Sturmian bounds for LiHe₂H₃⁹⁺ as a piece of the face-centred cubic lattice

Nuclei 1–6, of charges 1, 2, 3, 1, 2, 1, are fixed at (0,0,1), (0,1,0), (0,2,1), (1,1,1), (1,2,0) and (2,2,1), in units of 1/√2. An electron in ℝ³, at distances r₁, …, r₆ from them, has H = −½Δ − 1/r₁ − 2/r₂ − 3/r₃ − 1/r₄ − 2/r₅ − 1/r₆ in atomic units. We enclose its ground energy E.

Bounds are rounded outwards (lower ones down, upper ones up), and the ratios Mv/v up for E's lower bound and down for its upper one. Gaps and percentages of −E come from the printed bounds.

The point group Cs makes the sites within {1,6} and {2,5} equivalent. The table gives the distances Rᵢⱼ, the potential of the other charges Zⱼ, and ⟨H⟩ (rounded up) in each nucleus's own 1s orbital. Distances, overlaps and matrices are shown rounded, but used unrounded.
site | to 1 | to 2 | to 3 | to 4 | to 5 | to 6 | Σ Zⱼ/Rᵢⱼ | 1s energy
1 | 0 | 1 | 1.41 | 1 | 1.73 | 2 | 6.78 | −6.03
2 | 1 | 0 | 1 | 1 | 1 | 1.73 | 7.58 | −9.19
3 | 1.41 | 1 | 0 | 1 | 1 | 1.41 | 6.41 | −10.8
4 | 1 | 1 | 1 | 0 | 1 | 1 | 9.00 | −7.06
Site 3 gives E ≤ −10.8, and merging all 10 units of charge gives E ≥ −50.

In the inner product of −½Δ + k²/2, k/rᵢ = Σₙ Pᵢₙ/n, where Pᵢₙ projects on the n² Sturmians of shell n about site i (hydrogen orbitals, all with exponent k). So H ≥ −k²/2 exactly when K = Σ ZᵢPᵢₙ/n is at most k (Birman–Schwinger). Past shell N, replacing 1/n by 1/(N+1) raises K and gives a lower bound on E, while replacing it by 0 gives an upper bound. As Σₙ Pᵢₙ = 1, either leaves a finite matrix.

For N = 1, K ≤ 5 + ½Σ ZᵢPᵢ₁, and that sum's nonzero eigenvalues are those of Mᵢⱼ = S(Rᵢⱼ)Zⱼ, with the overlap S(R) = (1+kR)e^(−kR). For a positive v, the top one lies between the least and greatest (Mv)ᵢ/vᵢ (Collatz–Wielandt). At k = 6.6, S(1) = 0.010, S(1.41) = 0.00091 and the rest are under 0.0005. Here are M, with its columns summed over equivalent sites, and a v:
M | 1,6 | 2,5 | 3 | 4 | v | Mv/v
1 | 1.000 | 0.021 | 0.003 | 0.010 | 1 | 1.035
2 | 0.010 | 2.021 | 0.031 | 0.010 | 1 | 2.073
3 | 0.002 | 0.041 | 3 | 0.010 | 1 | 3.054
4 | 0.021 | 0.041 | 0.031 | 1 | 1 | 1.094
So K ≤ 5 + 3.054/2 ≤ 6.6, and E ≥ −21.78.
For the upper bound, K ≥ Σ ZᵢPᵢ₁. At k = 3.3, S(1) = 0.159, S(1.41) = 0.053, S(1.73) = 0.022 and S(2) = 0.010. Here are M, with its columns summed over equivalent sites, and a v:
M | 1,6 | 2,5 | 3 | 4 | v | Mv/v
1 | 1.010 | 0.361 | 0.160 | 0.159 | 0 | –
2 | 0.181 | 2.317 | 0.476 | 0.159 | 2 | 3.348
3 | 0.107 | 0.634 | 3 | 0.159 | 4 | 3.356
4 | 0.317 | 0.634 | 0.476 | 1 | 1 | 4.171
So K reaches 3.348 ≥ 3.3, and E ≤ −5.445.

More shells, with k tuned, give these bounds in interval arithmetic. Only functions invariant under Cs are needed, as the ground state is positive.
N | functions | tail 10/(N+1) | lower | upper | gap/(−E) | time
1 | 4 | 5 | −21.2 | −5.6 | 135% | 20 ms
2 | 18 | 10/3 | −14.5 | −8.0 | 56% | 10 ms
3 | 48 | 5/2 | −12.4 | −10.1 | 20% | 20 ms
4 | 100 | 2 | −11.87 | −10.99 | 7.6% | 20 ms
6 | 294 | 10/7 | −11.65 | −11.40 | 2.2% | 70 ms
8 | 648 | 10/9 | −11.60 | −11.47 | 1.1% | 0.3 s
11 | 1584 | 5/6 | −11.569 | −11.519 | 0.43% | 4.0 s
From N = 6 to 11 the gap falls like N^−2.7. The upper bound passes site 3's −10.8 by N = 4. An uncertified Ritz calculation in 321 Gaussians gives −11.550.

A cut only misprices the weight beyond it. Here, uncertified, are the N = 11 trial state's weights ⟨Pᵢₙ⟩ in percent, the Gaussians' ⟨1/rᵢ⟩ = −∂E/∂Zᵢ, and the same derivative of the N = 2 lower bound.
site | n=1 | 2 | 3 | 4 | 5 | 6 | n>6 | ⟨1/rᵢ⟩ | at N=2
1 | 0.6 | 4.9 | 19.0 | 33.1 | 23.8 | 7.0 | 11.6 | 0.782 | 1.70
2 | 12.1 | 25.5 | 33.9 | 17.4 | 3.4 | 2.5 | 5.2 | 1.33 | 1.78
3 | 56.6 | 26.3 | 12.8 | 3.1 | 0.3 | 0.3 | 0.6 | 2.42 | 5.03
4 | 6.4 | 24.8 | 38.9 | 18.7 | 3.0 | 2.7 | 5.5 | 1.20 | 1.74
So ⟨−½Δ⟩ ≈ −11.55 + 2×0.782 + 4×1.33 + 3×2.42 + 1.20 ≈ 3.8. Cutting only some sites from 8 shells to 2 drops the lower bound from −11.60 to −12.45 for {2,5} (7.4% of −E), −12.35 for {1,6} (6.5%), −11.75 for {4} (1.3%) and −11.66 for {3} (0.52%).

Multiplying every length by t, at N = 8, with the nuclear repulsion U ≥ 36.05/t:
t | E | gap/(−E) | E + U at least
0.25 | [−27.187, −27.165] | 0.081% | 117
0.5 | [−18.313, −18.272] | 0.22% | 53.7
0.75 | [−14.053, −13.986] | 0.48% | 34.0
1 | [−11.60, −11.47] | 1.1% | 24.4
1.25 | [−10.07, −9.86] | 2.1% | 18.7
1.5 | [−9.10, −8.75] | 4.0% | 14.9
2 | [−8.06, −7.37] | 9.4% | 9.96
E rises with t (Lieb–Simon), so each row's lower bound holds out to the next, starting from −50 at t = 0. That keeps E + U above Li²⁺'s −4.5 for all t ≤ 2.